Certified correlations of a spin-(1, ½) Heisenberg strip with two sites, one pentagon and one hexagon per cell

Each cell n ∈ ℤ has spins aₙ and bₙ of lengths 1 and ½ (ħ = 1), and

H = Σₙ [aₙ·aₙ₊₁ + aₙ·bₙ₊₁ + bₙ·aₙ₊₂].

Bound the mean of O = aₙ·bₙ, averaged over n, in every ground state, and then other correlations.

Bounds, including those on probabilities, are rounded outwards (lower ones down, upper ones up). Widths and probabilities come from the printed bounds.

The spectrum of O runs from −1 to 0.5. A matrix-product state of bond dimension χ = 48 has energy at most U = −2.1729 per cell. A ground state of H is a trial state for H + tΣₙO, so if that operator's energy is at least L(t), then t⟨O⟩ ≥ L(t) − U.

For t = 1, that operator is the sum of the translates of

K = 0.3 a₁·a₂ + 0.45 a₂·a₃ + 0.25 a₃·a₄ + 0.6 a₁·b₂ + 0.4 a₂·b₃ + 0.45 b₁·a₃ + 0.55 b₂·a₄ + 0.1 a₁·b₁ + 0.45 a₂·b₂ + 0.45 a₃·b₃.

The lowest sectors of K begin at −2.453 for total spin ½, −2.465 for 3/2 and −2.126 for 5/2. So ⟨O⟩ ≥ (−2.465 + 2.1729)/1 ≥ −0.293.

For t = −2, take

K = 0.25 a₁·a₂ + 0.45 a₂·a₃ + 0.3 a₃·a₄ + 0.65 a₁·b₂ + 0.35 a₂·b₃ + 0.4 b₁·a₃ + 0.6 b₂·a₄ − 0.8 a₁·b₁ − 1.05 a₂·b₂ − 0.15 a₃·b₃.

The lowest sectors of K begin at −3.038 for total spin ½, −3.039 for 3/2 and −2.625 for 5/2. So ⟨O⟩ ≤ (−3.039 + 2.1729)/(−2) ≤ 0.434.

Averaged over translations, any state's density matrix on the consecutive sites b₁, a₂, b₂, a₃, b₃, a₄, b₄, a₅, b₅ (written b₁…b₅) has equal marginals on its first and last seven spins. Minimizing the energy over all such matrices, at round values of t picked with hindsight from the optimization below, gives:

t | L(t) | ⟨O⟩
−5 | −4.222 | ≤ 0.410
−2 | −2.919 | ≤ 0.374
−1 | −2.572 | ≤ 0.400
0.5 | −2.263 | ≥ −0.181
1 | −2.299 | ≥ −0.127
2 | −3.017 | ≥ −0.423

With t optimized for each side, and shown rounded, the interval closes as follows. Each row rests on separate certificates, which are not printed. Widths are fractions of the operator's spectral range.

best cluster tried of each length, by L(0) | L(0) | best t (lower, upper) | ⟨O⟩ | width | time
a₁…a₃ | −2.938 | 1.444, −7.4 | −0.435 to 0.469 | 60% | 0.1 s
a₁…b₃ | −2.722 | 1.397, −6.7 | −0.349 to 0.466 | 54% | 0.1 s
a₁…a₄ | −2.421 | 1.029, −2.63 | −0.201 to 0.404 | 40% | 0.3 s
a₁…b₄ | −2.338 | 0.8737, −1.93 | −0.134 to 0.378 | 34% | 0.6 s
b₁…b₅ | −2.325 | 0.842, −1.84 | −0.113 to 0.373 | 32% | 4 s

Without any U, b₁…b₅ allows −1 to 0.5; with U = −1.49999 (χ = 1), −0.720 to 0.5; with U = −1.72 (χ = 2), −0.544 to 0.491; with U = −1.94 (χ = 4), −0.356 to 0.456; with U = −2.054 (χ = 8), −0.244 to 0.424.

The same method bounds other means. The last two columns, from the density matrix that gives L(0) and from the trial state, are uncertified.

operator | spectral range | proved on b₁…b₅ | width | at L(0) | trial state
aₙ·aₙ₊₁ | 3 | −1.223 to −0.682 | 18% | −0.952 | −0.954
aₙ·bₙ₊₁ | 1.5 | −0.901 to −0.299 | 40% | −0.686 | −0.609
aₙ·bₙ | 1.5 | −0.113 to 0.373 | 32% | 0.176 | 0.169
bₙ·bₙ₊₁ | 1 | −0.330 to 0.013 | 34% | −0.165 | −0.165
aₙ·aₙ₊₂ | 3 | −0.481 to 0.571 | 35% | 0.018 | 0.096
bₙ·bₙ₊₂ | 1 | −0.159 to 0.148 | 31% | −0.007 | −0.007
aₙ·bₙ₊₂ | 1.5 | 0.101 to 0.5 | 27% | 0.422 | 0.363
aₙ·aₙ₊₃ | 3 | −0.303 to 0.982 | 43% | 0.670 | 0.426
bₙ·bₙ₊₃ | 1 | −0.082 to 0.25 | 33% | 0.175 | 0.140

These averages over n have consequences. The spins aₙ and bₙ₊₁ add up to ½ with mean probability 53.2 to 93.4%. The signs of ⟨aₙ·bₙ⟩, ⟨bₙ·bₙ₊₁⟩, ⟨aₙ·aₙ₊₂⟩, ⟨bₙ·bₙ₊₂⟩, ⟨aₙ·aₙ₊₃⟩ and ⟨bₙ·bₙ₊₃⟩ stay open.